# Decoupling the two spins with squares of Cholesky vectors: two C–H σ bonds of 1,4-cyclohexadiene with its C6–H13 and C6–H14 bonds stretched to 1.30 Å

1,4-cyclohexadiene (C₆H₈, SMILES C1=CCC=CC1, with its heavy atoms numbered from the left), with its C6–H13 and C6–H14 bonds stretched from 1.10 to 1.30 Å. We keep 4 electrons in 4 localized RHF/6-31G orbitals, and freeze the other 40. Filled in the mean field: 1 = σ(C6–H13), 2 = σ(C6–H14). Empty: 3 = σ*(C6–H13), 4 = σ*(C6–H14). The exchange integrals (pq|pq) listed below are rounded up, to keep the repulsion positive.

H = Σ h_pq E_pq + ½ Σ (pq|rs) (E_pq E_rs − δ_qr E_ps), where E_pq = a†_p↑ a_q↑ + a†_p↓ a_q↓. It is defined by these rounded integrals, in millihartree, with h_pq = h_qp and (pq|rs) = (qp|rs) = (rs|pq). Any others are zero.
h11 = −1897, h22 = −1897, h33 = −1291, h44 = −1291, h12 = −123, h13 = −165, h14 = −48, h23 = −48, h24 = −165, h34 = −45
(11|11) = 605, (11|22) = 368, (11|33) = 581, (11|44) = 380, (22|22) = 605, (22|33) = 380, (22|44) = 581, (33|33) = 600, (33|44) = 397, (44|44) = 600
(12|12) = 18, (13|13) = 160, (14|14) = 18, (23|23) = 18, (24|24) = 160, (34|34) = 21
(11|12) = 22, (11|13) = −2, (11|14) = 5, (11|23) = 27, (11|24) = 91, (11|34) = 10, (22|12) = 22, (22|13) = 91, (22|14) = 27, (22|23) = 5, (22|24) = −2, (22|34) = 10, (33|12) = 16, (33|13) = −1, (33|14) = 2, (33|23) = 21, (33|24) = 103, (33|34) = 5, (44|12) = 16, (44|13) = 103, (44|14) = 21, (44|23) = 2, (44|24) = −1, (44|34) = 5
(12|13) = 10, (12|14) = 15, (12|23) = 15, (12|24) = 10, (12|34) = 15, (13|14) = 6, (13|23) = −3, (13|24) = 45, (13|34) = −5, (14|23) = 13, (14|24) = −3, (14|34) = 17, (23|24) = 6, (23|34) = 17, (24|34) = −5

Proved bounds are rounded outwards, and the gaps between them come from the printed numbers. Means, estimates and other approximate numbers below are rounded one at a time, so a list of them can miss its exact total in the last digit, and one that shows as zero may just be small. The bounds and gains that are used to compare choices come from unrounded coefficients, so a proof with rounded ones can differ from them. Choices that are combined are tuned again together, so their gains do not simply add.

The aim is to bound the lowest energy E of 4 electrons from below. Every level has a state with two electrons of each spin. One spin then has 6 states, against 36 for both together. So the plan is to pay for the repulsion between opposite spins with squares, and to solve what is left for each spin exactly.

## A trial state

H is small enough to diagonalize numerically, so we use the ground state and its energy to choose a short trial state, allowing up to seven configurations and 26 determinants in all. For an upper bound, mix these configurations, where |↑↓02⟩ means a†_1↑ a†_2↓ a†_4↑ a†_4↓ acting on the vacuum, and so on:
φ1 = |2200⟩
φ2 = |2002⟩ + |0220⟩
φ3 = |↑↑↓↓⟩ + |↑↓↑↓⟩ − 2|↑↓↓↑⟩ − 2|↓↑↑↓⟩ + |↓↑↓↑⟩ + |↓↓↑↑⟩
φ4 = |0022⟩
φ5 = |↑↓20⟩ − |↓↑20⟩ + |↑↓02⟩ − |↓↑02⟩
The determinant |2200⟩ has the energy −2·1897 − 2·1897 + 605 + 605 + 4·368 − 2·18 = −4942. By the Slater–Condon rules, the lower triangle of ⟨φi|H + 4942|φj⟩ is
φ1: 0
φ2: 320, 2510
φ3: −270, −360, 16758
φ4: 0, 320, −270, 2524
φ5: 12, −264, −312, −12, 5268
Take ψ = 200 φ1 − 25 φ2 + 3 φ3 + 3 φ4 − φ5. Then ⟨ψ|H + 4942|ψ⟩ = −1791360 and ⟨ψ|ψ⟩ = 41371, so E ≤ −4942 − 1791360/41371 ≤ −4985.2.

## The repulsion between the spins

For one spin, let δn1 be the occupation of orbital 1 less its value in φ1, let T12 = a†_1 a_2 + a†_2 a_1, and so on, and let X_pq be δn_p for p = q and T_pq for p < q. Then
H = −1946 + H↑ + H↓ + C, with C = Σ (pq|rs) X_pq↑ X_rs↓.
Here H↑ has all the terms that act only on up electrons, along with the mean field of the down electrons in φ1, and likewise H↓. Eliminate δn4, since the δn add up to zero, and factorize C by Cholesky's method, each time taking the largest remaining diagonal element among the T that excite φ1. With the vectors rounded, and their weights lowered to keep the rest positive,
C = 159 L1↑ L1↓ + 146 L2↑ L2↓ + 17 L3↑ L3↓ + 7 L4↑ L4↓ + C′
L1 = T13 − 0.66 δn1 − 0.08 δn2 − 0.65 δn3 + 0.06 T12 + 0.04 T14 − 0.02 T23 + 0.28 T24 − 0.03 T34
L2 = T24 + 0.82 δn1 + 0.02 δn2 + 0.9 δn3 + 0.05 T12 − 0.03 T14 + 0.05 T23 − 0.02 T34
L3 = T14 − 0.47 δn1 + 0.37 δn2 − 0.62 δn3 + 0.84 T12 − 0.02 T13 + 0.76 T23 − 0.02 T24 + 0.97 T34
L4 = T23 + 2.97 δn1 − 0.28 δn2 + 2.37 δn3 + 0.51 T12 + 0.06 T13 + 0.05 T14 − 0.02 T24 + 0.58 T34
Exact elimination shows that the matrix of C′ is positive too, so C′ is a sum of more such terms.

## The plain squares

The square (L↑ + L↓)² shows that L↑ L↓ ≥ −½ L↑² − ½ L↓². Using this for every term cancels the repulsion within each spin too, and leaves each spin the one-electron operator
F = −1676 − 351.5 δn1 − 351.5 δn2 + 231.5 δn3 + 231.5 δn4 − 54 T12 − 1.5 T13 + 0.5 T14 + 0.5 T23 − 1.5 T24 − 16 T34
Its lowest eigenvalue, rounded down and checked in exact arithmetic, gives Onsager's bound, E ≥ −1946 − 2·1676.1 = −5298.2, which is about 313.0 below the upper bound. In φ1, each T_ia from a filled to an empty orbital has ⟨T_ia²⟩ = 1, so these squares have the mean Σ (ia|ia) = 160 + 18 + 18 + 160 = 356.

## Squares that nearly vanish

Let A be the anti-Hermitian partner of L, with a†_i a_a − a†_a a_i in place of each such T_ia, and no other terms. Then L + A annihilates φ1. For any w > 0 and any y,
w |L↑ + y A↑ + L↓/4w|² = ½ L↑ L↓ + w |L↑ + y A↑|² + L↓²/16w,
where |B|² = B†B, and the same square with the spins exchanged pays for the other half. The plain square has w = ¼ and y = 0. With y near 1, a larger w lowers φ1 less, but lowers the state that L excites more. Suppose that L has the weight K, and that the state excited by its first T lies Δ above φ1 in F. If nothing else mattered, the best values would be w = √(Δ² + K²)/4K and y = Δ/√(Δ² + K²), and would raise the bound by K + Δ − √(Δ² + K²).

That estimate takes each vector alone, and ignores all other states and terms. The last column is what each really adds to those above it, with every w and y tuned (computed, not proved).

| vector | K | Δ | estimated w | estimated gain | computed gain |
| --- | --- | --- | --- | --- | --- |
| L1 | 159 | 583 | 1.0 | 137.7 | 144.3 |
| L2 | 146 | 583 | 1.0 | 128.0 | 117.1 |
| L3 | 17 | 583 | 8.6 | 16.8 | 26.0 |
| L4 | 7 | 583 | 20.8 | 7.0 | 6.4 |

Treat L1, L2, L3 and L4, and keep the plain squares for the rest. Each spin is then left with the matrix F − Σ K (w |L + y A|² + L²/16w − ½ L²). Rounding can spoil the best w and y, so for a proof we tune them three times, with different safety margins, and keep the best rounded set.
Tuning gives (w, y) = (0.8, 0.9) for L1, (w, y) = (0.77, 0.95) for L2, (w, y) = (1.55, 1.12) for L3 and (w, y) = (0.97, 0.99) for L4. With one spin's occupations written in a row, the diagonal elements of its matrix are then about
1100: −1529, 1010: −1311, 0110: −1454, 1001: −1461, 0101: −1328, 0011: −1506
Its lowest eigenvector has a weight of about 0.99 on the mean field, and its lowest eigenvalue is at least −1529.4. So E ≥ −1946 − 2·1529.4 = −5004.8.

The lower bound is at most 19.6 below the upper bound. Evaluating each nonnegative part in ψ shows where that slack lies.

| part | slack |
| --- | --- |
| the squares for L1 | 2.3 |
| the squares for L2 | 2.9 |
| the squares for L3 | 3.8 |
| the squares for L4 | 1.2 |
| the plain squares for the rest of C | 5.8 |
| each spin's matrix, above its lowest eigenvalue | 3.5 |
| rounding of the total and of the rows above | 0.1 |

We also tried measuring each X in the squares from a new centre, found by a numerical search. A proof with the new centres doesn't raise the bound, so keep the simpler one.

## Result

So −5004.8 ≤ E ≤ −4985.2 is proved for this Hamiltonian. The window is 19.6 millihartree wide, against the 43.2 by which the upper bound lies below the mean-field determinant. Diagonalizing in floating point gives E ≈ −4985.9, which isn't part of the proof.

# The same method for two C–H σ bonds of 1,4-cyclohexadiene with its C6–H13 and C6–H14 bonds stretched to 1.90 Å

1,4-cyclohexadiene (C₆H₈, SMILES C1=CCC=CC1, with its heavy atoms numbered from the left), with its C6–H13 and C6–H14 bonds stretched from 1.10 to 1.90 Å. We keep 4 electrons in 4 localized RHF/6-31G orbitals, and freeze the other 40. Filled in the mean field: 1 = σ(C6–H13), 2 = σ(C6–H14). Empty: 3 = σ*(C6–H13), 4 = σ*(C6–H14). The exchange integrals (pq|pq) listed below are rounded up, to keep the repulsion positive.

H = Σ h_pq E_pq + ½ Σ (pq|rs) (E_pq E_rs − δ_qr E_ps), where E_pq = a†_p↑ a_q↑ + a†_p↓ a_q↓. It is defined by these rounded integrals, in millihartree, with h_pq = h_qp and (pq|rs) = (qp|rs) = (rs|pq). Any others are zero.
h11 = −1439, h22 = −1439, h33 = −1200, h44 = −1200, h12 = −85, h13 = −139, h14 = −32, h23 = −32, h24 = −139, h34 = −42
(11|11) = 475, (11|22) = 282, (11|33) = 472, (11|44) = 307, (22|22) = 475, (22|33) = 307, (22|44) = 472, (33|33) = 508, (33|44) = 346, (44|44) = 508
(12|12) = 14, (13|13) = 158, (14|14) = 16, (23|23) = 16, (24|24) = 158, (34|34) = 21
(11|12) = 19, (11|13) = −10, (11|14) = −8, (11|23) = 31, (11|24) = 80, (11|34) = 8, (22|12) = 19, (22|13) = 80, (22|14) = 31, (22|23) = −8, (22|24) = −10, (22|34) = 8, (33|12) = 19, (33|13) = 16, (33|14) = −8, (33|23) = 26, (33|24) = 101, (33|34) = −1, (44|12) = 19, (44|13) = 101, (44|14) = 26, (44|23) = −8, (44|24) = 16, (44|34) = −1
(12|13) = 21, (12|14) = 11, (12|23) = 11, (12|24) = 21, (12|34) = 8, (13|14) = 15, (13|23) = −3, (13|24) = 47, (13|34) = −16, (14|23) = 7, (14|24) = −3, (14|34) = 12, (23|24) = 15, (23|34) = 12, (24|34) = −16

The aim is to bound the lowest energy E of 4 electrons from below. Every level has a state with two electrons of each spin. One spin then has 6 states, against 36 for both together.

## A trial state

H is small enough to diagonalize numerically, so we use the ground state and its energy to choose a short trial state, allowing up to seven configurations and 26 determinants in all. For an upper bound, mix these configurations, where |20↑↓⟩ means a†_1↑ a†_1↓ a†_3↑ a†_4↓ acting on the vacuum, and so on:
φ1 = |2200⟩
φ2 = |2002⟩ + |0220⟩
φ3 = |0022⟩
φ4 = |↑↑↓↓⟩ + |↑↓↑↓⟩ − 2|↑↓↓↑⟩ − 2|↓↑↑↓⟩ + |↓↑↓↑⟩ + |↓↓↑↑⟩
φ5 = |20↑↓⟩ − |20↓↑⟩ + |02↑↓⟩ − |02↓↑⟩
φ6 = |2↑↓0⟩ − |2↓↑0⟩ + |↑20↓⟩ − |↓20↑⟩
φ7 = |↑02↓⟩ − |↓02↑⟩ + |0↑↓2⟩ − |0↓↑2⟩
The determinant |2200⟩ has the energy −2·1439 − 2·1439 + 475 + 475 + 4·282 − 2·14 = −3706. By the Slater–Condon rules, the lower triangle of ⟨φi|H + 3706|φj⟩ is
φ1: 0
φ2: 316, 1214
φ3: 0, 316, 1264
φ4: −282, −468, −282, 9090
φ5: 60, −168, −60, −300, 2672
φ6: 4, −148, 0, 444, 448, 1316
φ7: 0, 148, −24, −444, 180, −68, 3844
Take ψ = 100 φ1 − 24 φ2 + 6 φ3 + 2 φ4 − 3 φ5 − 2 φ6 + φ7. Then ⟨ψ|H + 3706|ψ⟩ = −946556 and ⟨ψ|ψ⟩ = 11292, so E ≤ −3706 − 946556/11292 ≤ −3789.8.

## The repulsion between the spins

For one spin, let δn1 be the occupation of orbital 1 less its value in φ1, let T12 = a†_1 a_2 + a†_2 a_1, and so on, and let X_pq be δn_p for p = q and T_pq for p < q. Then
H = −1514 + H↑ + H↓ + C, with C = Σ (pq|rs) X_pq↑ X_rs↓.
Eliminate δn4, since the δn add up to zero, and factorize C by Cholesky's method, each time taking the largest remaining diagonal element among the T that excite φ1. With the vectors rounded, and their weights lowered to keep the rest positive,
C = 156 L1↑ L1↓ + 142 L2↑ L2↓ + 14 L3↑ L3↓ + 9 L4↑ L4↓ + C′
L1 = T13 − 0.7 δn1 − 0.13 δn2 − 0.54 δn3 + 0.13 T12 + 0.09 T14 − 0.02 T23 + 0.3 T24 − 0.1 T34
L2 = T24 + 0.67 δn1 − 0.14 δn2 + 0.77 δn3 + 0.1 T12 − 0.05 T14 + 0.11 T23 − 0.08 T34
L3 = T14 − 1.35 δn1 + 0.41 δn2 − 1.46 δn3 + 0.69 T12 + 0.07 T13 + 0.56 T23 − 0.01 T24 + 0.89 T34
L4 = T23 + 3.76 δn1 − 0.15 δn2 + 3.23 δn3 + 0.45 T12 − 0.04 T13 + 0.02 T14 + 0.04 T24 + 0.61 T34
Exact elimination shows that the matrix of C′ is positive too, so C′ is a sum of more such terms.

## The plain squares

The square (L↑ + L↓)² shows that L↑ L↓ ≥ −½ L↑² − ½ L↓². Using this for every term cancels the repulsion within each spin too, and leaves each spin the one-electron operator
F = −1270 − 256.5 δn1 − 256.5 δn2 + 6.5 δn3 + 6.5 δn4 − 25 T12 − 13.5 T13 + 2.5 T14 + 2.5 T23 − 13.5 T24 − 24 T34
Its lowest eigenvalue, rounded down and checked in exact arithmetic, gives Onsager's bound, E ≥ −1514 − 2·1271.5 = −4057, which is about 267.2 below the upper bound. In φ1, each T_ia from a filled to an empty orbital has ⟨T_ia²⟩ = 1, so these squares have the mean Σ (ia|ia) = 158 + 16 + 16 + 158 = 348.

## Squares that nearly vanish

The last column is what each really adds to those above it, with every w and y tuned (computed, not proved).

| vector | K | Δ | estimated w | estimated gain | computed gain |
| --- | --- | --- | --- | --- | --- |
| L1 | 156 | 263 | 0.5 | 113.2 | 112.8 |
| L2 | 142 | 263 | 0.5 | 106.1 | 89.0 |
| L3 | 14 | 263 | 4.7 | 13.6 | 13.8 |
| L4 | 9 | 263 | 7.3 | 8.8 | 9.1 |

Treat L1, L2, L3 and L4, and keep the plain squares for the rest.
Tuning gives (w, y) = (0.43, 0.77) for L1, (w, y) = (0.4, 0.81) for L2, (w, y) = (0.76, 1.12) for L3 and (w, y) = (0.52, 1.1) for L4. With one spin's occupations written in a row, the diagonal elements of its matrix are then about
1100: −1155, 1010: −1080, 0110: −1119, 1001: −1115, 0101: −1088, 0011: −1129
Its lowest eigenvector has a weight of about 0.88 on the mean field, and its lowest eigenvalue is at least −1159.4. So E ≥ −1514 − 2·1159.4 = −3832.8.

The lower bound is at most 43.0 below the upper bound.

| part | slack |
| --- | --- |
| the squares for L1 | 4.6 |
| the squares for L2 | 5.8 |
| the squares for L3 | 5.3 |
| the squares for L4 | 3.1 |
| the plain squares for the rest of C | 10.9 |
| each spin's matrix, above its lowest eigenvalue | 13.3 |

## Recentring

Each spin can now move away from the mean field without paying for the repulsion between the two spins' displacements. To make it pay, measure each X from a new centre x. Then
C = Σ (pq|rs) [(X↑ − x)_pq (X↓ − x)_rs + x_pq (X↑ + X↓ − x)_rs].
Treat the first term as before, with the same A, and give each spin its own linear term and half of the constant. The best centres are the means of the X in the lowest state, or mixture of states, that results.

In the present eigenvector, the largest means are about 0.11 for δn4, −0.28 for T14 and 0.40 for T24. A numerical search leads to the centres −0.07 for δn1, −0.09 for δn2, 0.07 for δn3, 0.09 for δn4, −0.09 for T14, −0.01 for T23 and 0.05 for T34.
Tuning gives (w, y) = (0.46, 0.74) for L1, (w, y) = (0.43, 0.82) for L2, (w, y) = (0.63, 1.18) for L3 and (w, y) = (0.43, 0.95) for L4. With one spin's occupations written in a row, the diagonal elements of its matrix are then about
1100: −1154, 1010: −1046, 0110: −1114, 1001: −1119, 0101: −1072, 0011: −1121
Its lowest eigenvector has a weight of about 0.98 on the mean field, and its lowest eigenvalue is at least −1155.2. So E ≥ −1514 − 2·1155.2 = −3824.4.

The lower bound is at most 34.6 below the upper bound.

| part | slack |
| --- | --- |
| the squares for L1 | 4.9 |
| the squares for L2 | 4.5 |
| the squares for L3 | 5.6 |
| the squares for L4 | 3.0 |
| the plain squares for the rest of C | 10.4 |
| each spin's matrix, above its lowest eigenvalue | 6.1 |
| rounding of the total and of the rows above | 0.1 |

## Result

So −3824.4 ≤ E ≤ −3789.8 is proved for this Hamiltonian. The window is 34.6 millihartree wide, against the 83.8 by which the upper bound lies below the mean-field determinant. Diagonalizing in floating point gives E ≈ −3790.8, which isn't part of the proof.

# The same method for 4 electrons in 4 orbitals of 1,4-cyclohexadiene with its C6–H13 and C6–H14 bonds stretched to 2.25 Å

1,4-cyclohexadiene (C₆H₈, SMILES C1=CCC=CC1, with its heavy atoms numbered from the left), with its C6–H13 and C6–H14 bonds stretched from 1.10 to 2.25 Å. We keep 4 electrons in 4 localized RHF/6-31G orbitals, and freeze the other 40. Filled in the mean field: 1 = σ(C6–H13), 2 = σ(C6–H14). Empty: 3 = σ*(H13–C6–H14), 4 = σ*(C6–H14). The exchange integrals (pq|pq) listed below are rounded up, to keep the repulsion positive.

H = Σ h_pq E_pq + ½ Σ (pq|rs) (E_pq E_rs − δ_qr E_ps), where E_pq = a†_p↑ a_q↑ + a†_p↓ a_q↓. It is defined by these rounded integrals, in millihartree, with h_pq = h_qp and (pq|rs) = (qp|rs) = (rs|pq). Any others are zero.
h11 = −1274, h22 = −1274, h33 = −1154, h44 = −1083, h12 = −86, h13 = 119, h14 = 40, h23 = 89, h24 = −92, h34 = 12
(11|11) = 428, (11|22) = 254, (11|33) = 394, (11|44) = 317, (22|22) = 428, (22|33) = 326, (22|44) = 380, (33|33) = 412, (33|44) = 361, (44|44) = 455
(12|12) = 19, (13|13) = 140, (14|14) = 34, (23|23) = 77, (24|24) = 94, (34|34) = 58
(11|12) = 20, (11|13) = 23, (11|14) = −7, (11|23) = −73, (11|24) = 44, (11|34) = 60, (22|12) = 20, (22|13) = −84, (22|14) = −5, (22|23) = 22, (22|24) = −4, (22|34) = −66, (33|12) = 25, (33|13) = −16, (33|14) = −3, (33|23) = −52, (33|24) = 29, (33|34) = 22, (44|12) = 26, (44|13) = −96, (44|14) = −44, (44|23) = −31, (44|24) = 66, (44|34) = −10
(12|13) = −34, (12|14) = −8, (12|23) = −27, (12|24) = 23, (13|14) = 48, (13|23) = 15, (13|24) = −31, (13|34) = 30, (14|23) = 11, (14|24) = −22, (14|34) = −12, (23|24) = −70, (23|34) = −38, (24|34) = 29

The aim is to bound the lowest energy E of 4 electrons from below. Every level has a state with two electrons of each spin. One spin then has 6 states, against 36 for both together.

## A trial state

H is small enough to diagonalize numerically, so we use the ground state and its energy to choose a short trial state, allowing up to seven configurations and 26 determinants in all. For an upper bound, mix these configurations, where |20↑↓⟩ means a†_1↑ a†_1↓ a†_3↑ a†_4↓ acting on the vacuum, and so on:
φ1 = |2200⟩
φ2 = |0220⟩
φ3 = |20↑↓⟩ − |20↓↑⟩
φ4 = |2002⟩
φ5 = |2020⟩
φ6 = |02↑↓⟩ − |02↓↑⟩
φ7 = |0022⟩
The determinant |2200⟩ has the energy −2·1274 − 2·1274 + 428 + 428 + 4·254 − 2·19 = −3262. By the Slater–Condon rules, the lower triangle of ⟨φi|H + 3262|φj⟩ is
φ1: 0
φ2: 140, 396
φ3: −140, 0, 1144
φ4: 94, 0, 148, 631
φ5: 77, 19, 212, 58, 542
φ6: 96, −56, 38, 0, 0, 1130
φ7: 0, 94, −96, 140, 34, 140, 983
Take ψ = 50 φ1 − 15 φ2 + 8 φ3 − 8 φ4 − 8 φ5 − 5 φ6 + 4 φ7. Then ⟨ψ|H + 3262|ψ⟩ = −305130 and ⟨ψ|ψ⟩ = 3047, so E ≤ −3262 − 305130/3047 ≤ −3362.1.

## The repulsion between the spins

For one spin, let δn1 be the occupation of orbital 1 less its value in φ1, let T12 = a†_1 a_2 + a†_2 a_1, and so on, and let X_pq be δn_p for p = q and T_pq for p < q. Then
H = −1364 + H↑ + H↓ + C, with C = Σ (pq|rs) X_pq↑ X_rs↓.
Eliminate δn4, since the δn add up to zero, and factorize C by Cholesky's method, each time taking the largest remaining diagonal element among the T that excite φ1. With the vectors rounded, and their weights lowered to keep the rest positive,
C = 138 L1↑ L1↓ + 85 L2↑ L2↓ + 26 L3↑ L3↓ + 16 L4↑ L4↓ + C′
L1 = T13 + 0.85 δn1 + 0.09 δn2 + 0.57 δn3 − 0.24 T12 + 0.34 T14 + 0.11 T23 − 0.22 T24 + 0.21 T34
L2 = T24 + 0.04 δn1 − 0.77 δn2 − 0.23 δn3 + 0.18 T12 − 0.01 T13 − 0.13 T14 − 0.76 T23 + 0.41 T34
L3 = T23 − 1.99 δn1 + 0.07 δn2 − 1.7 δn3 − 0.45 T12 − 0.03 T13 − 0.1 T14 − 0.08 T24 − 0.56 T34
L4 = T14 − 0.47 δn1 + 1.62 δn2 + 0.45 δn3 + 0.25 T12 + 0.05 T13 − 0.05 T24 − 1.15 T34
Exact elimination shows that the matrix of C′ is positive too, so C′ is a sum of more such terms.

## The plain squares

The square (L↑ + L↓)² shows that L↑ L↓ ≥ −½ L↑² − ½ L↓². Using this for every term cancels the repulsion within each spin too, and leaves each spin the one-electron operator
F = −1121.5 − 220.5 δn1 − 219 δn2 − 57.5 δn3 − 9.5 δn4 − 22.5 T12 + 13 T13 + 15 T14 + 4.5 T23 − 20 T24 + 5 T34
Its lowest eigenvalue, rounded down and checked in exact arithmetic, gives Onsager's bound, E ≥ −1364 − 2·1125.8 = −3615.6, which is about 253.5 below the upper bound. In φ1, each T_ia from a filled to an empty orbital has ⟨T_ia²⟩ = 1, so these squares have the mean Σ (ia|ia) = 140 + 34 + 77 + 94 = 345.

## Squares that nearly vanish

The last column is what each really adds to those above it, with every w and y tuned (computed, not proved).

| vector | K | Δ | estimated w | estimated gain | computed gain |
| --- | --- | --- | --- | --- | --- |
| L1 | 138 | 163 | 0.4 | 87.4 | 87.9 |
| L2 | 85 | 209.5 | 0.7 | 68.4 | 72.5 |
| L3 | 26 | 161.5 | 1.6 | 23.9 | 11.4 |
| L4 | 16 | 211 | 3.3 | 15.4 | 11.4 |

Treat L1, L2, L3 and L4, and keep the plain squares for the rest.
Tuning gives (w, y) = (0.33, 0.67) for L1, (w, y) = (0.33, 0.71) for L2, (w, y) = (0.3, 0.75) for L3 and (w, y) = (0.39, 1.05) for L4. With one spin's occupations written in a row, the diagonal elements of its matrix are then about
1100: −1026, 1010: −1004, 0110: −1020, 1001: −939, 0101: −925, 0011: −975
Its lowest eigenvector has a weight of about 0.12 on the mean field, and its lowest eigenvalue is at least −1034.9. So E ≥ −1364 − 2·1034.9 = −3433.8.

The lower bound is at most 71.7 below the upper bound.

| part | slack |
| --- | --- |
| the squares for L1 | 10.2 |
| the squares for L2 | 8.8 |
| the squares for L3 | 8.7 |
| the squares for L4 | 7.1 |
| the plain squares for the rest of C | 12.5 |
| each spin's matrix, above its lowest eigenvalue | 24.5 |
| rounding of the total and of the rows above | −0.1 |

## Recentring

Each spin can now move away from the mean field without paying for the repulsion between the two spins' displacements. To make it pay, measure each X from a new centre x.

In the present eigenvector, the largest means are about −0.60 for δn1, 0.88 for δn3 and 0.82 for T12. A numerical search leads to the centres −0.17 for δn1, −0.15 for δn2, 0.28 for δn3, 0.04 for δn4, 0.25 for T12, 0.09 for T13, −0.11 for T14, 0.12 for T23, 0.05 for T24 and −0.1 for T34.
Tuning gives (w, y) = (0.37, 0.66) for L1, (w, y) = (0.37, 0.73) for L2, (w, y) = (0.28, 0.56) for L3 and (w, y) = (0.34, 0.89) for L4. With one spin's occupations written in a row, the diagonal elements of its matrix are then about
1100: −1024, 1010: −994, 0110: −1021, 1001: −938, 0101: −915, 0011: −974
Its lowest eigenvector has a weight of about 0.00 on the mean field, and its lowest eigenvalue is at least −1027.7. So E ≥ −1364 − 2·1027.7 = −3419.4.

The lower bound is at most 57.3 below the upper bound.

| part | slack |
| --- | --- |
| the squares for L1 | 8.6 |
| the squares for L2 | 6.5 |
| the squares for L3 | 10.4 |
| the squares for L4 | 7.5 |
| the plain squares for the rest of C | 11.9 |
| each spin's matrix, above its lowest eigenvalue | 12.3 |
| rounding of the total and of the rows above | 0.1 |

## Result

So −3419.4 ≤ E ≤ −3362.1 is proved for this Hamiltonian. The window is 57.3 millihartree wide, against the 100.1 by which the upper bound lies below the mean-field determinant. Diagonalizing in floating point gives E ≈ −3369.5, which isn't part of the proof.